Closed-form bounds for a C₁₈H₁₄ hydrocarbon with three hexagons in the Hubbard model

The molecule is C₁₈H₁₄, with the SMILES C=Cc1cc(C=C)c2ccc3ccccc3c2c1. Its 18 carbons, numbered in that order, have one π orbital each, and the 20 bonds are 1–2–…–7, 8–9–…–18, 3–18, 5–8, 8–17 and 11–16. The Hamiltonian is H = −t Σ hᵢⱼ + U Σ nᵢ↑nᵢ↓, where hᵢⱼ = Σσ (c†ᵢσ cⱼσ + h.c.) hops along a bond. Here t = 1 and U = 3, so energies are in units of t.

We bracket E₀, the lowest energy of this finite lattice model with 18 π electrons, from the bond graph and its spectrum. Working figures are rounded, while bounds come from interval arithmetic.

Bounds are rounded outwards (lower ones down, upper ones up), and working figures to the nearest. Gaps and percentages come from the printed bounds, and a percentage after “at least” is rounded down.

The graph is bipartite, with the nine atoms 1, 3, 5, 7, 9, 11, 13, 15 and 17 on one sublattice and nine on the other, so by Lieb's theorem the ground state has spin 0. Its adjacency matrix A has no zero eigenvalues, and the eigenvalues are ±x, where y = x² solves y⁹ − 20y⁸ + 162y⁷ − 694y⁶ + 1722y⁵ − 2545y⁴ + 2218y³ − 1088y² + 269y − 25 = 0. So x = 2.4829, 2.0890, 1.7122, 1.4987, 1.3681, 1, 0.8588, 0.6808 and 0.4696. Dropping the repulsion gives E₀ ≥ −2Σx ≥ −24.321.

Langer and Mattis's bound splits H − 13.5 by spin, into two copies of Tσ + 0.75Σsᵢ(nᵢσ − ½), where Tσ is one spin's hopping and sᵢ = 2nᵢ,−σ − 1 = ±1 is conserved. With s the diagonal matrix of those signs, each is at least −½tr√(A² + 0.5625 − 0.75(As + sA)). Changing sign on one sublattice reverses only the last term, so by concavity it can be dropped:
E₀ ≥ 13.5 − tr√(A² + 0.5625) ≈ 13.5 − 2(2.5937 + 2.2196 + 1.8693 + 1.6759 + 1.5602 + 1.2500 + 1.1402 + 1.0129 + 0.8849) = −14.9134, and the certified bound is E₀ ≥ −14.914.

Counting closed walks avoids the eigenvalues. From tr A² = 40, Jensen's inequality gives E₀ ≥ 13.5 − 18√(20/9 + 0.5625) ≥ −16.538. The graph has 20 bonds, 28 two-bond paths, 40 three-bond paths, six three-armed stars and three 6-cycles, so tr A⁴ = 2×20 + 4×28 = 152 and tr A⁶ = 2×20 + 12×28 + 6×40 + 12×6 + 12×3 = 724. The Gauss rule with these moments of y = x² has nodes at the roots of 142y² − 869y + 732, 1.00856 and 5.11115, with weights 12.67511 and 5.32489. It can only overestimate √(y + 0.5625), whose fourth derivative is negative, so E₀ ≥ −15.071, which recovers 90% of the 1.624 that Jensen lost.

For upper bounds, let the two spins fill the negative levels of −A with opposite staggered potentials ±Δ. At Δ = 0.9, with ω = √(x² + Δ²), each eigenvalue ±x contributes −x²/ω to the hopping energy and Δ/ω to the total staggered moment.

x | eigenvalues | ω | x²/ω | Δ/ω
2.4829 | 2 | 2.641 | 2.334 | 0.341
2.0890 | 2 | 2.275 | 1.918 | 0.396
1.7122 | 2 | 1.934 | 1.516 | 0.465
1.4987 | 2 | 1.748 | 1.285 | 0.515
1.3681 | 2 | 1.638 | 1.143 | 0.549
1.0000 | 2 | 1.345 | 0.743 | 0.669
0.8588 | 2 | 1.244 | 0.593 | 0.723
0.6808 | 2 | 1.128 | 0.411 | 0.798
0.4696 | 2 | 1.015 | 0.217 | 0.887

The hopping energy is −20.320, and the moment per atom is m = 0.5937. Each atom's double occupancy is (1 − mᵢ²)/4, and uneven moments only lower the total, so this spin-density wave's repulsion is at most 13.5(1 − m²) ≈ 8.742, and E₀ ≤ −11.578. A self-consistent unrestricted determinant reaches −11.648, with |n↑ − n↓| = 0.77 (1, 7), 0.62 (2, 4, 6, 18), 0.60 (10), 0.59 (9, 12), 0.58 (15), 0.57 (14), 0.56 (13), 0.50 (5), 0.49 (3), 0.48 (8, 17), 0.47 (16) and 0.46 (11) on the atoms in brackets.

The free determinant Φ can also be mixed with Σ(nᵢ↑ − ½)(nᵢ↓ − ½)Φ. Φ's bond orders pᵢⱼ = (sign A)ᵢⱼ are 0.909 (1–2), 0.409 (2–3), 0.584 (3–4), 0.631 (3–18), 0.654 (4–5), 0.421 (5–6), 0.516 (5–8), 0.902 (6–7), 0.527 (8–9), 0.541 (8–17), 0.763 (9–10), 0.509 (10–11), 0.574 (11–12), 0.541 (11–16), 0.707 (12–13), 0.623 (13–14), 0.701 (14–15), 0.591 (15–16), 0.458 (16–17) and 0.599 (17–18). Before rounding, they have Σp⁴ = 3.7000 over all pairs and Σp³ = 5.1796 over bonds. By Wick's theorem the new state has norm² v = (18 + 2×3.7000)/16 = 1.5875, and lies (24.3202 + 2×5.1796)/(4v) = 5.4613 above Φ. This two-state mixture has about −10.8202 + 2.73065 − √(2.73065² + 9v), and gives E₀ ≤ −12.752.

A product of singlets puts the six-electron ground state on the hexagons {3, 4, 5, 8, 17, 18} and {11, 12, 13, 14, 15, 16} (at most −4.4333 each) and the two-electron one on 1–2, 6–7 and 9–10 (1.5 − √6.25 = −1.0000 each). The other five bonds average to zero, so E₀ ≤ −11.866.

With the two-state mixture, −14.914 ≤ E₀ ≤ −12.752, a gap of 17% of that state's binding energy from separate atoms. A matrix-product state of bond dimension 200 reaches −13.682, so at least 43% of that gap is on the upper side. The ground state is also a trial state at any other U′, with energy E₀ + (U′ − 3)D, where D = Σ⟨nᵢ↑nᵢ↓⟩. Langer and Mattis's bound is −20.345 at U′ = 1 and −10.300 at U′ = 6, so (−10.300 + 13.682)/3 ≤ D ≤ (−13.682 + 20.345)/2. The mean double occupancy D/18 therefore lies between 0.062 and 0.186.